A moment bootstrap for the spinless t–V model on a chain with hexagons and five sites per cell at n = 1/2

Spinless fermions move on an infinite one-dimensional lattice with sites A, B, C, D and E in each cell. Each cell's bonds, with the far end's cell offset in brackets, are of four types:
  α: A–D, C–E
  β: B–E, A–B(1)
  γ: C–D
  δ: B–B(1)
Coordination numbers are 2 for A, C, D and E, and 4 for B.

  H = Σ_bonds [−t T_ij + V q_i q_j],

with T_ij = c†_i c_j + h.c. and q_i = n_i − ½. Here t = 1 and V = 4. There are n = 1/2 fermions per site, or 5/2 per cell, and e is the ground-state energy per site. Which families of operators raise the lower bound on e most?

Bounds on e are rounded outwards (lower ones down, upper ones up), and a tiny safety margin can shift even round values. Gaps and percentages come from the rounded bounds.

For any operators O_a, the matrix ⟨O_a† O_b⟩ is positive semidefinite. The expectation values (moments) of a ground state averaged over the symmetries of H, particle–hole included, obey this. So the least energy of all symmetric moments that do, and that have the given density, is a lower bound, which a sum of squares certifies. Sites are named by position, so B1 is site B of cell 1. The equations of motion
  [c(A0), H] = −[c(D0) + c(B1)] + 4 [q(D0) + q(B1)] c(A0),
  [c(B1), H] = −[c(A0) + c(B0) + c(E1) + c(B2)] + 4 [q(A0) + q(B0) + q(E1) + q(B2)] c(B1),
  [c(C0), H] = −[c(D0) + c(E0)] + 4 [q(D0) + q(E0)] c(C0)
suggest which O to try.

Positive density matrices on single bonds, kept throughout, give e ≥ −2.4001. At that optimum the amplitudes g = ⟨c†_i c_j⟩ around site B have Σg² = 4 × 0.500² ≈ 1.000, above Pauli's limit ⟨n⟩(1 − ⟨n⟩) = 0.500 × 0.500 ≈ 0.250. Operators are taken from windows: those of radius 0 to 7, counted in bonds, around the sites C0 D0 hold 2, 4, 6, 10, 18, 28, 38 and 48 sites. Taking as O every c_i and c†_i in the largest window gives −1.8945. With windows of radius 0, 1, 2, 3, 5 and 7 this bound is −2.4001, −2.2473, −2.0001, −1.9143, −1.8962 and −1.8945.

Upper bounds come from trial states. Uncorrelated sites, filled at random, have energy 0. A Hartree–Fock state in a doubled cell (densities that differ by up to 0.91 on equivalent sites) gives e ≤ −1.3996. A matrix-product state of bond dimension 16 gives e ≤ −1.4036. A gap is the distance from a lower bound to −1.4036, relative to the energy 1.4036 gained over the uncorrelated sites.

Each round now tries every remaining family and keeps the best. One-site operators fill the window of radius 6, and the others that of radius 5, which has 30 bonds. Here a pair i, j is a bond; a triple i, j, k is any three connected sites; l is two bonds from i. Adjoints are included. The 6-site ρ is the density matrix of the sites A0 B0 C0 D0 E0 B1. A ground state also has ⟨[H, O]⟩ = 0, which is tried for number-conserving O of low degree whose equation needs no new moments. Trials above a size limit were skipped. Each entry is the rise of the rounded lower bound, in percent of the distance 0.4909 from −1.8945 to the upper bound, and 0 stands for anything under 0.05.
family | new moments at first | round 1 | round 2 | round 3 | round 4
{n_i, c†_i c_j} | 281 | 86.9 | 5.5 | 0.5 | kept
c_i c_j | 93 | 0 | 0 | 0 | 0
q_i c_j | 363 | 88.8 | kept | kept | kept
q_i q_j | 93 | 0 | 0 | 0 | 0
q_i q_j c_k | 1515 | 83.1 | not tried | not tried | not tried
c_i c_j c_k | 168 | 0 | 4.2 | 0 | 0
q_i c_l | 845 | 0 | not tried | not tried | not tried
6-site ρ | 136 | 72.1 | 6.2 | kept | kept
⟨[H, O]⟩ = 0 | 0 | no equations | 0.8 | 0.2 | 1.1
Once q_i c_j is in, the gain from c_i c_j c_k grows from 0% to 4.2%. Once {n_i, c†_i c_j} is in, the gain from ⟨[H, O]⟩ = 0 grows from 0.2% to 1.1%. Most of what {n_i, c†_i c_j} offered in round 1 is also supplied by q_i c_j. Most of what 6-site ρ offered in round 1 is also supplied by q_i c_j.

In the ladder each row adds to those above it. The last columns are some uncertified means at one optimum. Sums and limits use their unrounded values.
added | moments | largest matrix | seconds for this solve alone | lower bound | gap | T_ij on α | T_ij on β | q_i q_j on β | T_ij on γ | T_ij on δ | Σg² | Pauli's limit
bonds only | 8 | 2 | <0.1 | −2.4001 | 71% | 1.000 | 1.000 | −0.250 | 1.000 | 1.000 | 1.000 | 0.250
c_i | 76 | 48 | <0.1 | −1.8945 | 35% | 0.736 | 0.508 | −0.250 | 0.577 | 0.408 | 0.212 | 0.250
q_i c_j | 439 | 108 | 0.4 | −1.4584 | 3.9% | 0.503 | 0.334 | −0.206 | 0.428 | 0.209 | 0.078 | 0.250
6-site ρ | 552 | 108 | 0.3 | −1.4281 | 1.7% | 0.470 | 0.294 | −0.206 | 0.437 | 0.214 | 0.066 | 0.250
{n_i, c†_i c_j} | 807 | 108 | 0.9 | −1.4258 | 1.6% | 0.484 | 0.282 | −0.204 | 0.414 | 0.220 | 0.064 | 0.250
⟨[H, O]⟩ = 0 | 807 | 108 | 0.8 | −1.4205 | 1.2% | 0.511 | 0.272 | −0.196 | 0.403 | 0.216 | 0.060 | 0.250

From the bound −1.4205 after round 4, leaving out q_i c_j costs 0.0107; c_i costs 0.0107; 6-site ρ costs 0.0089; {n_i, c†_i c_j} costs 0.0064; ⟨[H, O]⟩ = 0 costs 0.0053.

The gap 0.0169 of the best bound splits among the terms of H by the difference of their uncertified means:
term | coefficient per site | mean in the bound | in the best trial state | part of the gap
T_ij on α bonds | −0.4 | 0.51081 | 0.44608 | 0.02589
q_i q_j on α bonds | 1.6 | −0.21841 | −0.22176 | −0.00536
T_ij on β bonds | −0.4 | 0.27166 | 0.24091 | 0.01230
q_i q_j on β bonds | 1.6 | −0.19597 | −0.20796 | −0.01918
T_ij on γ bonds | −0.2 | 0.40277 | 0.38478 | 0.00360
q_i q_j on γ bonds | 0.8 | −0.19234 | −0.20163 | −0.00743
T_ij on δ bonds | −0.2 | 0.21638 | 0.16982 | 0.00931
q_i q_j on δ bonds | 0.8 | −0.20838 | −0.21135 | −0.00238
These approximate parts add up to 0.01675.

Result: −1.4205 ≤ e ≤ −1.4036, a gap of 1.2%.